SU(4) electrons at fillings 1/3, 4/5 and 3/2 of a Landau level that is 90% n = 1 and 10% n = 0, between two metal gates

Electrons with four degenerate flavours on the infinite plane are confined to a Landau level that is 90% n = 1 and 10% n = 0, with ν particles per flux quantum. Lengths are in magnetic lengths ℓ, and energies in e²/ℓ. Metal planes lie at distance 1.5 on both sides. The pair potential is v(r) = Σⱼ (−1)ʲ/√(r² + 9j²), summed over all integers j, with transform v̂(k) = 2π tanh(1.5k)/k. The level's form factor is F = 1 − (9/20)x, with x = k². We bound ε, the least interaction energy per particle less the uniform mean field, over all flavour states, in this projected model.

Bounds are rounded outwards: lower ones and their terms down, and upper ones (the trial states' energies) up. Gaps and percentages come from the printed numbers.

The guiding centres Rⱼ have a structure factor s = ⟨|Σⱼ exp(ik·Rⱼ)|²⟩/N ≥ 0, averaged over angles and without the mean density's peak. Write x = k² and [f] = ∫s f exp(−x/2) dx. A particle has on average aₘ = 2ν − 2(−1)ᵐ + [Lₘ] ≥ 0 partners of relative angular momentum m, with Laguerre's Lₘ(x). Swapping a pair's flavours gives −(−1)ᵐ, so the SU(4) generators' structure factor, also nonnegative, has moments [Lₘ]′ = 15/2 − (5/4)aₘ for even m and −15/2 + (3/4)aₘ for odd m. With U = (1 − (9/20)x)² v̂/(4π), ε = ε₀ + [U]/2, where ε₀ = −½∫U exp(−x/2) dx = −0.26709, rounded down. Since s ≥ 0, any W ≤ U has [W] ≤ [U], and any Y ≥ 0 has [Y] ≥ 0. A certificate is a W whose moment the constraints bound from below. Interval arithmetic proves each inequality for all x > 0.

ν = 1/3.
W = 0.094L₀ + 0.016L₁ + 0.0774L₂ + 0.0091L₃ = 0.1965 − 0.1981x + 0.1047x²/2 − 0.0091x³/6 ≤ U

x | 0.5 | 1 | 2.5 | 4 | 7 | 9.5 | 15
U | 0.3338 | 0.1369 | 0.0049 | 0.1592 | 0.8729 | 1.740 | 4.268
W | 0.1103 | 0.0492 | 0.0047 | 0.1446 | 0.8547 | 1.739 | 3.885

So [W] = 0.2926 − 0.393ν + 0.094a₀ + 0.016a₁ + 0.0774a₂ + 0.0091a₃, and ε ≥ −0.26709 + 0.08080 = −0.18629.

ν = 4/5.
W = 0.0558L₀ + 0.0592L₂ + 0.0031L₃ = 0.1181 − 0.1277x + 0.0685x²/2 − 0.0031x³/6 ≤ U

x | 0.5 | 1 | 2.5 | 4 | 7 | 10 | 15 | 20.1
U | 0.3338 | 0.1369 | 0.0049 | 0.1592 | 0.8729 | 1.937 | 4.268 | 7.218
W | 0.0627 | 0.0241 | 0.0048 | 0.1222 | 0.7252 | 1.749 | 4.165 | 7.193

So [W] = 0.2238 − 0.2362ν + 0.0558a₀ + 0.0592a₂ + 0.0031a₃, and ε ≥ −0.26709 + 0.01742 = −0.24967.

ν = 3/2. No short certificate was found that gains much.

Upper bounds come from Hartree–Fock states with full flavours and one partly filled. Uniform occupation f of a flavour gives its particles fε₀. One crystal that converged poorly is left out.

State | ν = 1/3 | ν = 4/5 | ν = 3/2
uniform occupation | −0.0890 | −0.2136 | −0.2225
stripes | −0.1446 (period 4.6) | −0.2272 (period 4.9) | −0.2372 (period 4.6)
triangular Wigner crystal | −0.1547 | −0.2318 (of holes) | −0.2366
triangular crystal of 2-particle bubbles | −0.1398 | −0.2188 (of holes) | −0.2377
triangular crystal of 3-particle bubbles | – | – | −0.2348

Optimized lower bounds follow, first from the pair constraints up to a given m, and last with one group of them left out.

Constraints | ν = 1/3 | ν = 4/5 | ν = 3/2 | Time
s ≥ 0 alone | −0.2671 | −0.2671 | −0.2671 | –
m ≤ 1 | −0.2671 | −0.2671 | −0.2671 | 0.04 s
m ≤ 3 | −0.1862 | −0.2497 | −0.2671 | 0.06 s
m ≤ 5 | −0.1862 | −0.2475 | −0.2671 | 0.08 s
m ≤ 7 | −0.1862 | −0.2475 | −0.2671 | 0.1 s
m ≤ 11 | −0.1856 | −0.2474 | −0.2671 | 0.2 s
m ≤ 15 | −0.1856 | −0.2474 | −0.2671 | 0.2 s
m ≤ 19 | −0.1856 | −0.2474 | −0.2671 | 0.3 s
m ≤ 18 without aₘ ≥ 0 | −0.2671 | −0.2671 | −0.2671 | –
m ≤ 19 without the flavour channel | −0.1856 | −0.2474 | −0.2671 | –

With gaps relative to the best trial energy:
At ν = 1/3, −0.1856 ≤ ε ≤ −0.1547 (20%); at maximal polarization, the pair constraints of the one partly filled flavour give ε ≥ −0.1838.
At ν = 4/5, −0.2474 ≤ ε ≤ −0.2318 (6.7%); at maximal polarization, the pair constraints of the one partly filled flavour give ε ≥ −0.2345.
At ν = 3/2, −0.2671 ≤ ε ≤ −0.2377 (12%); at maximal polarization, the pair constraints of the one partly filled flavour give ε ≥ −0.2465.

The first amplitudes at the relaxations' optima are uncertified, and 0 means under 0.0005. They're left out for ν = 3/2.

m | 0 | 1 | 2 | 3 | 4 | 5 | 6 | 7
pseudopotential Vₘ | 0.289 | 0.142 | 0.162 | 0.0633 | 0.0339 | 0.0200 | 0.0125 | 0.00816
ν = 1/3: aₘ with pair constraints | 0 | 0 | 0 | 0 | 0.49 | 5.36 | 0.11 | 0
in the best trial state | 0 | 0.28 | 0 | 1.40 | 0 | 2.08 | 0 | 1.52
ν = 4/5: aₘ with pair constraints | 0 | 2.93 | 0 | 1.17 | 4.47 | 0 | 0 | 5.14
in the best trial state | 0 | 3.00 | 0 | 3.04 | 0 | 3.18 | 0 | 3.35